Is there a gap in a qubit chain with the move 011 ↔ 101?

Each site of an infinite chain has the states |0⟩, |1⟩, and H = Σhᵢ, where hᵢ acts on 3 consecutive sites as P₁ + P₂, with orthogonal projectors on
P₁: |011⟩ − 2|101⟩
P₂: the span of |010⟩, |100⟩, |110⟩
Bound Δ, the infimum of the positive spectrum over all finite defects and domain walls between zero-energy states.

All bounds are rounded outwards (lower ones down, upper ones up). The percentage width comes from the printed bounds, as does the percentage after “at least”, which is rounded down.

The moves conserve the count N(1). Up to period 3, the repeating patterns on which no term acts are 0 and 1.

Upper bounds. H maps a finite defect in such patterns only to other shapes and positions of it, and any positive level among these is at least Δ (z is the Bloch phase per step, tried at ±1). A search of hundreds of defects for low levels gave these examples:
- …000 11 000… and …000 101 000… form a closed class, which stays in place. On it 5H = [[11,−2], [−2,19]]. Here the lowest level is (15 − 2√5)/5 ≤ 2.106.
- …111 000… cannot move. On it H = 2.
- …111 0 111… only hops, in steps of 1. On it 5H = 10 − 2z − 2z⁻¹. At z = 1 this is 6/5.
- …000 111… reaches more than 1000 shapes. Keeping 3, 10, 40, 200, 1000 of them, always adding the narrowest neighbour (widths up to 3, 5, 7, 10, 12), and minimizing ⟨H²⟩/⟨H⟩, which ignores zero modes, gives Δ ≤ 0.1163, 0.111471, 0.111452, 0.111452, 0.111452.

On 4 sites, h₁+h₂ splits the strings on which it acts into connected classes:
0010 (and 3 more with this spectrum): 1
0011 0101: [[1,−2], [−2,9]]/5, characteristic polynomial 5x² − 10x + 1, eigenvalues (5 − 2√5)/5, (5 + 2√5)/5
0100 (and 1 more with this spectrum): 2
0110 1010: [[6,−2], [−2,9]]/5, eigenvalues 1, 2
0111 1011 1101: [[1,−2,0], [−2,5,−2], [0,−2,9]]/5, characteristic polynomial (x − 1)(25x² − 50x + 1), eigenvalues (5 − 2√6)/5, 1, (5 + 2√6)/5

On 5 sites, h₁+h₂+h₃ has these classes:
00010 (and 3 more with this spectrum): 1
00011 00101: [[1,−2], [−2,9]]/5, characteristic polynomial 5x² − 10x + 1, eigenvalues (5 − 2√5)/5, (5 + 2√5)/5
00100 (and 6 more with this spectrum): 2
00110 01010: [[6,−2], [−2,14]]/5, characteristic polynomial 5x² − 20x + 16, eigenvalues (10 − 2√5)/5, (10 + 2√5)/5
00111 01011 01101 10011 10101: [[1,−2,0,0,0], [−2,10,−2,0,0], [0,−2,10,0,−2], [0,0,0,6,−2], [0,0,−2,−2,13]]/5, characteristic polynomial 625x⁵ − 5000x⁴ + 14525x³ − 18350x² + 9064x − 800, eigenvalues 0.111, 1.08, 1.59, 2.31, …
01100 10100: [[11,−2], [−2,14]]/5, eigenvalues 2, 3
01110 10110 11010: [[6,−2,0], [−2,10,−2], [0,−2,14]]/5, characteristic polynomial (x − 2)(25x² − 100x + 76), eigenvalues (10 − 2√6)/5, 2, (10 + 2√6)/5
01111 10111 11011 11101: [[1,−2,0,0], [−2,5,−2,0], [0,−2,10,−2], [0,0,−2,9]]/5, characteristic polynomial (x − 1)(25x³ − 100x² + 97x − 2), eigenvalues 0.0211, 1, 1.59, 2.39

A short certificate, checked exactly, is M = 0.047{h₁,h₂} + 0.953{h₂,h₃} + {h₁,h₃} + ΣᵢΣ_P aᵢ(P) Pᵢ ≥ 0, where h = ΣP:
projector | a₁, a₂, a₃ | 1 − Σa
P₁ | 0.02, 0.107, 0.793 | 0.08
P₂ | 0.001, 0.918, 0.001 | 0.08
The anticommutators have total weight 1 at each distance up to 2, as in H², and farther terms commute and have products ≥ 0. So the translates of M add up to at most H² − 0.08H, and Δ ≥ 0.08.

Lower bounds. Let εₘ be the least nonzero level of m consecutive terms with open ends. Terms more than 2 apart commute, so their products are ≥ 0, and ‖h‖ ≤ 1. Squaring the block and adding its translates, as Knabe did, then gives Δ ≥ (mεₘ − 2²)/(m − 2), which no length below makes positive. More flexibly, a semidefinite program makes Σᵢⱼhᵢhⱼ/(m − |i − j|) − γΣhᵢ/m + Y⊗1 − 1⊗Y ≥ 0 on the block, where Y acts on the excited states of m − 1 terms, within each class of strings that they connect. Over all translates Y cancels and only distant products are missing, so H² ≥ γH and Δ ≥ γ.
m | largest matrix | εₘ ≥ | in the class of | unknowns in Y | γ | seconds
3 | 5 | 0.0210 | 01111 | 18 | 0.1097 | 0.1
4 | 9 | 0.0211 | 011111 | 51 | 0.111395 | 0.2
5 | 14 | 0.0211 | 0111111 | 142 | 0.111447 | 0.3
6 | 28 | 0.0211 | 01111111 | – | not run | 0.07
7 | 48 | 0.0211 | 011111111 | – | not run | 0.1
8 | 90 | 0.0211 | 0111111111 | – | not run | 0.2
9 | 165 | 0.0211 | 01111111111 | – | not run | 0.4

What mattered at m = 5. Each version of that inequality is limited by a worst block state (uncertified), whose products at distance 0, 1, … add up to about the best γ, in units of its energy. With Y = 0 it has 43, 55, 2, <1, ≈0% of its energy on successive terms, whereas Y forces equal shares.
version | % of its energy in the leading parts of h | products by distance | γ
Y = 0 | P₁: 64, P₂: 36 | 1.000, −1.313, 0.122, ≈0, ≈0 | none
no products beyond distance 2 | P₁: 56, P₂: 44 | 1.000, −0.986, 0.096 | 0.11060
full | P₁: 56, P₂: 44 | 1.000, −0.986, 0.097, 0.001, ≈0 | 0.111447

So 0.111447 ≤ Δ ≤ 0.111452, a width of 0.0045% of the upper bound. The level ε₉ ≤ 0.0212, with 44, 54, 2, <1, ≈0, ≈0, ≈0, ≈0, ≈0% of its energy on successive terms, lies at least 80% below Δ: the ends put it inside the bulk gap.